Single positivity conditions for spinless fermions on a bow tie

The c are fermion operators, and n = c†c. There are N particles. Enclose the lowest eigenvalue E₀ of
  (a) H = 4n₁n₂ + 4n₁n₃ + 4n₂n₃ + 4n₃n₄ + 4n₃n₅ + 4n₄n₅ − (c†₁c₂ + c†₁c₃ + c†₂c₃ + c†₃c₄ + c†₃c₅ + c†₄c₅ + h.c.); N = 2
  (b) H = 3n₁n₂ + 2n₁n₃ + 2n₂n₃ + 2n₃n₄ + 2n₃n₅ + 3n₄n₅ + (c†₁c₂ − c†₁c₃ − c†₂c₃ − c†₃c₄ − c†₃c₅ + c†₄c₅ + h.c.); N = 3

Bounds are rounded outwards (lower ones down, upper ones up). Percentages come from the rounded numbers as printed.

(a) H is unchanged by complex conjugation and the site permutations (1 4 2 5) and (1 2). Average the ground state over the group that these generate, and write ≃ between operators that then have equal means. Then H ≃ −4c†₁c₂ − 8c†₁c₃ + 8n₁n₂ + 16n₁n₃. The aim is to write this as a constant plus positive multiples of operators P with ⟨P⟩ ≥ 0. Below, |A|² is A†A. The standard conditions D, Q and G are A†A for A made of cc, c†c† and c†c, while T1 and T2 are A†A + AA† for ccc and c†cc.

With inequalities on single sites and bonds, the operators are
  P₁ = 2 − Σn ≃ 2 − 4n₁ − n₃ (mean 0)
  P₂ = n₁n₂ (D)
  P₃ = |n₁(1 − n₂) − c†₁c₂|² = n₁ + n₂ − 2n₁n₂ − (c†₁c₂ + h.c.) ≃ 2n₁ − 2c†₁c₂ − 2n₁n₂
  P₄ = n₁n₃ (D)
  P₅ = (1 − n₁)(1 − n₃) = 1 − n₁ − n₃ + n₁n₃ (Q)
  P₆ = |n₁(1 − n₃) − c†₁c₃|² = n₁ + n₃ − 2n₁n₃ − (c†₁c₃ + h.c.) ≃ n₁ + n₃ − 2c†₁c₃ − 2n₁n₃
Then 3H ≃ 4P₁ + 36P₂ + 6P₃ + 64P₄ + 8P₅ + 12P₆ − 16, so E₀ ≥ −16/3 ≥ −5.3334.

Allowing triangles too, the new operators are
  P₇ = Σn − 2 ≃ −2 + 4n₁ + n₃ (mean 0)
  P₈ = |n₁(1 − n₃) − 2c†₁c₃|² = n₁ + 4n₃ − 5n₁n₃ − (2c†₁c₃ + h.c.) ≃ n₁ + 4n₃ − 4c†₁c₃ − 5n₁n₃
  P₉ = |c₁ + c₂ − 2c₃|² = n₁ + n₂ + 4n₃ + (c†₁c₂ − 2c†₁c₃ − 2c†₂c₃ + h.c.) ≃ 2n₁ + 4n₃ + 2c†₁c₂ − 8c†₁c₃
  P₁₀ = |2c†₁ + 2c†₂ + c†₃|² = 9 − 4n₁ − 4n₂ − n₃ − (4c†₁c₂ + 2c†₁c₃ + 2c†₂c₃ + h.c.) ≃ 9 − 8n₁ − n₃ − 8c†₁c₂ − 8c†₁c₃
  P₁₁ = n₁n₂n₃ + (1 − n₁)(1 − n₂)(1 − n₃) = 1 − n₁ − n₂ − n₃ + n₁n₂ + n₁n₃ + n₂n₃ ≃ 1 − 2n₁ − n₃ + n₁n₂ + 2n₁n₃ (T1)
Then 45H ≃ 200P₄ + 215P₇ + 40P₈ + 2P₉ + 23P₁₀ + 360P₁₁ − 137, so E₀ ≥ −137/45 ≥ −3.0445.

For an upper bound, take the state (unnormalized; a ket lists its sites' occupations, and its own creation operators stand in the order of those sites):
  |10100⟩ + 3|10010⟩ + 3|10001⟩ + |01100⟩ + 3|01010⟩ + 3|01001⟩ + |00110⟩ + |00101⟩ on sites 1, 2, 3, 4 and 5, with ⟨c†₁c₂⟩ = ⟨c†₄c₅⟩ = 19/40, ⟨c†₁c₃⟩ = ⟨c†₂c₃⟩ = ⟨c†₃c₄⟩ = ⟨c†₃c₅⟩ = 3/20, ⟨n₁n₂⟩ = ⟨n₄n₅⟩ = 0, ⟨n₁n₃⟩ = ⟨n₂n₃⟩ = ⟨n₃n₄⟩ = ⟨n₃n₅⟩ = 1/40
This gives −4·(19/40) − 8·(3/20) = −31/10 from the hopping and 16·(1/40) = 2/5 from the interaction. So ⟨H⟩ = −27/10 = −2.7.

Hence −3.0445 ≤ E₀ ≤ −2.7, a gap of 11% of the energy that the trial state gains by hopping (3.1). Numerically (uncertified) E₀ ≈ −2.7016, so the lower bound has over 99% of the slack.

(b) Average as before. Then H ≃ 4c†₁c₂ − 8c†₁c₃ + 6n₁n₂ + 8n₁n₃.

With inequalities on single sites and bonds, the operators are
  P₁ = Σn − 3 ≃ −3 + 4n₁ + n₃ (mean 0)
  P₂ = (1 − n₁)(1 − n₂) = 1 − n₁ − n₂ + n₁n₂ ≃ 1 − 2n₁ + n₁n₂ (Q)
  P₃ = |n₁(1 − n₂) + c†₁c₂|² = n₁ + n₂ − 2n₁n₂ + (c†₁c₂ + h.c.) ≃ 2n₁ + 2c†₁c₂ − 2n₁n₂
  P₄ = n₁n₃ (D)
  P₅ = (1 − n₁)(1 − n₃) = 1 − n₁ − n₃ + n₁n₃ (Q)
  P₆ = |n₁(1 − n₃) − c†₁c₃|² = n₁ + n₃ − 2n₁n₃ − (c†₁c₃ + h.c.) ≃ n₁ + n₃ − 2c†₁c₃ − 2n₁n₃
Then 3H ≃ 16P₁ + 30P₂ + 6P₃ + 20P₄ + 28P₅ + 12P₆ − 10, so E₀ ≥ −10/3 ≥ −3.3334.

Allowing triangles too, the new operators are
  P₇ = |c₁ + c₂ − c₃|² = n₁ + n₂ + n₃ + (c†₁c₂ − c†₁c₃ − c†₂c₃ + h.c.) ≃ 2n₁ + n₃ + 2c†₁c₂ − 4c†₁c₃
  P₈ = n₁n₂n₃ + (1 − n₁)(1 − n₂)(1 − n₃) = 1 − n₁ − n₂ − n₃ + n₁n₂ + n₁n₃ + n₂n₃ ≃ 1 − 2n₁ − n₃ + n₁n₂ + 2n₁n₃ (T1)
Then H ≃ 2P₁ + 2P₂ + 2P₇ + 4P₈, so E₀ ≥ 0.

For an upper bound, take the state:
  |11010⟩ − |11001⟩ + |10110⟩ − |10101⟩ − |10011⟩ − |01110⟩ + |01101⟩ + |01011⟩ on sites 1, 2, 3, 4 and 5, with ⟨c†₁c₂⟩ = ⟨c†₄c₅⟩ = −3/8, ⟨c†₁c₃⟩ = ⟨c†₂c₃⟩ = ⟨c†₃c₄⟩ = ⟨c†₃c₅⟩ = ⟨n₁n₂⟩ = ⟨n₁n₃⟩ = ⟨n₂n₃⟩ = ⟨n₃n₄⟩ = ⟨n₃n₅⟩ = ⟨n₄n₅⟩ = 1/4
This gives 4·(−3/8) − 8·(1/4) = −7/2 from the hopping and 14·(1/4) = 7/2 from the interaction. So ⟨H⟩ = 0. The bounds meet, so E₀ = 0.